Exactly solvable pieces for the spin-3/2 Heisenberg model on a partly bond-decorated prismatic pentagonal lattice, J = (1, 1/2, 1)

Spins 3/2 sit on the infinite prismatic pentagonal lattice with an extra site on each bond of one kind. Its 2D cell has five sites (A, B1, B2, C1, C2), and C2(1,0) is C2 shifted by (1,0) cells. Each cell's seven bonds form three symmetry classes:
class 1, J₁ = 1: B1–C1, B1–C2, B2–C1, B2–C2(1,0) (making chains)
class 2, J₂ = 1/2: A–B1, A–B2(0,−1) (original bonds, making three-site paths)
class 3, J₃ = 1: A–A(1,0) (original bonds, making chains)
H = Σ J Sᵢ·Sⱼ counts each bond once, with ħ = 1. Bound the ground-state energy per site, e.

Decimal bounds are rounded outwards (lower ones down, upper ones up). Gaps and percentages come from the printed numbers.

Let cₖ be the mean of ⟨S·S⟩ over class k. The classes have 4/5, 2/5 and 1/5 bonds per site, so e = (4/5)c₁ + (1/5)c₂ + (1/5)c₃. An operator inequality on a small piece, averaged over its symmetry copies, constrains c₁, c₂ and c₃ in any state. Minimizing e under such constraints gives a lower bound. A piece's sites are numbered as listed, and a sum of spins shares its letter with its quantum number.

Single bonds allow −15/4 ≤ c₁, c₂, c₃ ≤ 9/4, so e ≥ −9/2, with the optimum c = (−15/4, −15/4, −15/4).

Stars.
(a) On the two-arm star {B1, C1, C2}, K = S₂+S₃ and T = S₁+K give S₁·K = (1/2)T(T+1) − (1/2)K(K+1) − 15/8, with minimum −6 at (K, T) = (3, 3/2) (next −9/2 at (2, 1/2), then −7/2 at (3, 5/2)). Its two bonds of class 1 give 2c₁ ≥ −6, which the last optimum's −15/2 violates.
(b) On the three-arm star {A, B1, A(1,0), A(−1,0)}, K = S₂+S₃+S₄ and T = S₁+K give S₁·K = (1/2)T(T+1) − (1/2)K(K+1) − 15/8, with minimum −33/4 at (K, T) = (9/2, 3) (next −27/4 at (7/2, 2), then −21/4 at (5/2, 1)). Its bonds 1–2 (class 2) and 1–3, 1–4 (class 3) give c₂ + 2c₃ ≥ −33/4, which the last optimum's −45/4 violates.
(c) The three-arm star {B1, A, C1, C2} has the levels of (b). Its bonds 1–3, 1–4 (class 1) and 1–2 (class 2) give 2c₁ + c₂ ≥ −33/4, which the last optimum's −45/4 violates.
By (a), (b) and (c), e = (3/10)(2c₁) + (1/10)(c₂ + 2c₃) + (1/10)(2c₁ + c₂) ≥ −9/5 − 33/40 − 33/40 = −69/20, now at c = (−3, −9/4, −3).

Trial states give upper bounds.
Point the spins in a plane, with A at 0°, B1 at 180°, B2 at 105°, C1 at 320°, C2 at 35°, and turn them by 215° and 285° per cell along the two axes. Then c₁ = (9/16)cos 140° + (27/16)cos 145°, c₂ = (9/4)cos 180° and c₃ = (9/4)cos 145°, so e ≤ −2.2691.
Put B1 and B2 down and A, C1 and C2 up in every cell. Then 4 of 4, 2 of 2 and 0 of 1 bonds are antiparallel, so c = (−9/4, −9/4, 9/4) and e ≤ −9/5 = −1.8.
On each antiparallel bond, with i up and j down, now apply exp(−2iθ SˣᵢSʸⱼ), and write s = sin θ, u = cos θ. These gates commute, and a partner of spin S shortens a site's mean spin by u^(2S). Summing 2S over a site's partners gives m = 6 (A, C1, C2) and 9 (B1, B2). With g = uᵐ⁻¹, a gated bond's ⟨S·S⟩ is multiplied by gᵢgⱼ + s(gᵢ + gⱼ), and any other's by u^(2S) for each partner that its ends don't share:
  c₁ = −(9/4)u¹³ − (9/4)su⁵ − (9/4)su⁸
  c₂ = −(9/4)u¹³ − (9/4)su⁵ − (9/4)su⁸
  c₃ = (9/4)u¹²
At s = 0.16, c ≈ (−2.5629, −2.5629, 1.9258) and e ≤ −2.1777.
Or isolate the bonds {A, A(1,0)} and {B2, C1} and the two-arm stars {C2, B1, B2(−1,0)} and {B1(0,1), C1(0,1), C2(0,1)}, repeated by (2,0) and (1,−1). Rotation-averaged ground states make all other bonds vanish. On {C2, B1, B2(−1,0)}, the levels are those of (a). So e ≤ (−2 × 15/4 − 2 × 6)/10 = −39/20 = −1.95.

Each row keeps the pieces above it, except in the last column. Gaps run from the exact fractions above to the −2.2691 of the coplanar state, relative to its magnitude.
pieces added | inequalities kept for these pieces (the strongest for each left side) | e ≥ | gap | e ≥ from these and single bonds
single bonds | 6 | −4.5000 | 98% | −4.5000
stars | 8 | −3.4500 | 52% | −3.4500
Of the inequalities kept in all rows together, five aren't printed above, as no bound in the table needs them.

So −3.4500 ≤ e ≤ −2.2691. The coplanar state, with c ≈ (−1.8132, −2.25, −1.8431), leaves slack 2.3736 in (a), 2.3138 in (b) and 2.3736 in (c). Multiplied by 3/10, 1/10 and 1/10, that is 60%, 20% and 20% of the gap of 1.1809. With e ≤ −2.2691, the inequalities above force −3.000 ≤ c₁ ≤ −1.336.